Bose–Hubbard model on the Kekulé honeycomb lattice at filling 2

Each site of the infinite Kekulé honeycomb lattice (disjoint hexagons, joined by link bonds) holds any number of bosons, n = b†b. A site has 2 hexagon bonds and 1 link bond.
H = −Σ_hexagon K_ij − ½ Σ_link K_ij + Σ u_i, with K_ij = b_i†b_j + h.c. and u = 15n(n − 1).
Bound e, the lowest energy per site at mean density ⟨n⟩ = 2.

Bounds and percentage ranges are rounded outwards (lower ends down, upper ends up). Gaps and other percentages come from the printed numbers.

Anderson's bound writes H as a sum of overlapping cluster Hamiltonians h, each at least its lowest level. A chemical potential handles the density: replacing u by v = u − 33n shifts e by −66. Each h conserves N = Σ n, so small N can be diagonalized (levels at or near the minimum are rounded down, to certified floors). For the tail of large N, h is bounded by a sum of one-site floors, since ±K_ij ≤ n_i + n_j.
A hexagon bond has h = −K₁₂ + 0.4(v₁ + v₂). On |2, 2⟩, |3, 1⟩, |4, 0⟩ (symmetrized) it is [−28.8, −2√3, 0; −2√3, −16.8, −2; 0, −2, 19.2]. For N = 0…4 the lowest levels are 0, −14.2, −26.725, −29.715, −29.7338. For whole n the floor is 6n² − 20.2n ≥ 10n − 36.6 on each end, so h ≥ 10N − 73.2, which is at least −23.2 from N = 5 on.
A link bond has 1/2 times the h of a hexagon bond.
So e ≥ 66 − 29.7338 + 1/2 × (−14.8669) ≥ 28.832.

Trial states bound e from above. The best Gutzwiller product of one-site states that was found has n = 2. On-site energy 30 and hopping 0 give e ≤ 30.000. Products of clusters of 2 sites, holding 1/2 of the hexagon bonds, give 29.803. Those of 4 sites, holding 2/3 of the hexagon bonds and 1/6 of the link bonds, give 29.727. A pair gas starts from n = 2 everywhere, with energy 30. Exciting a bond to (|3, 1⟩ + |1, 3⟩)/√2 costs Δ = 30, with matrix element τ = 2√3 and √3 on hexagon and link bonds. Let ψ be the square root of a distribution that excites disjoint bonds with weight y² each, y = 0.11 and 0.055. As ψ ≥ 0 and no off-diagonal element of H is positive, other hops can be dropped, and a bond that is excited with probability w adds at most w(Δ − 2τ/y). The monomer–dimer recursion gives w ≥ 0.01161 and 0.002877. With 1 and 1/2 bonds per site that adds at most −0.430, so e ≤ 29.570.

In the table, a cluster's bonds first have equal weights within a class, each with its share of its ends. Then each u, n and bond gets its own weight. The chemical potential is optimized for every entry. Sectors up to the listed N are certified one by one, on symmetric states, which hold the lowest level by Perron–Frobenius. A star is all the bonds at one site. A double star is a bond and every bond that touches it. An asterisk means that the tail's floor is reached, so a higher N could do better. Gaps from the reweighted bounds to 29.570 are relative to T = 0.822, the size of the retained hopping energy in the pair gas.
clusters | sites | N ≤ | states in the largest sector | e ≥ (equal) | e ≥ (reweighted) | gap | seconds
bonds | 2, 2 | 24 | 13 | 28.832 | 28.832 | 90% | 0.3
stars | 4 | 14 | 372 | 29.331 | 29.434* | 17% | 1
double stars | 6, 6 | 26 | 85008 | 29.379 | 29.498 | 8.8% | 390
hexagons | 6, 6 | 17 | 4389 | 29.370 | 29.375 | 24% | 2

Once averaged over the lattice's symmetries, a state has the same ⟨n⟩, ⟨u⟩ and ⟨K⟩ throughout each class, and reweighting exploits that. The optimum of the equally weighted double stars has these uncertified averages (leaving out a cluster whose bonds' best weights are nearly 0, where any missing share lies):
part | averages | its best share of the class's u or K
α: 2 sites of degree 3 | ⟨n⟩ = 2.00, ⟨u⟩ = 30.76 | 0.91
β: 2 sites of degree 1 | ⟨n⟩ = 2.00, ⟨u⟩ = 30.43 | 0.07
γ: 2 sites of degree 1 | ⟨n⟩ = 2.00, ⟨u⟩ = 30.22 | 0.01
1 hexagon bond α–α | ⟨K⟩ = 0.82 | 0.50
2 hexagon bonds α–β | ⟨K⟩ = 1.12 | 0.49
2 link bonds α–γ | ⟨K⟩ = 0.80 | 0.98
After reweighting, ⟨u⟩ = 30.57 on sites, ⟨K⟩ = 0.92 on hexagon bonds and ⟨K⟩ = 0.63 on link bonds. Leaving the weights of n, of u or of the bonds unoptimized gives 29.409, 29.391 or 29.449. With all weights free, also making equivalent sites agree on every P(n) up to n = 5 adds nothing visible. Thus 29.498 ≤ e ≤ 29.570, and the Gutzwiller bound is too high by 52% to 62% of T.

With the hopping scaled by s, using reweighted stars:
s | e ≥ | Gutzwiller e ≤ | its largest |⟨b⟩|
1/4 | 29.970 | 30.000 | 0
1/2 | 29.873 | 30.000 | 0
3/4 | 29.698 (limited by the tail) | 30.000 | 0
5/4 | 29.074 (limited by the tail) | 29.996 | 0.29
3/2 | 28.616 (limited by the tail) | 29.804 | 0.71
2 | 27.427 | 28.874 | 0.97
As e is concave in s, the true hopping energy at s = 1 is at least (28.616 − 29.57)/0.5 = −1.908 and at most (29.57 − 29.873)/0.5 = −0.606.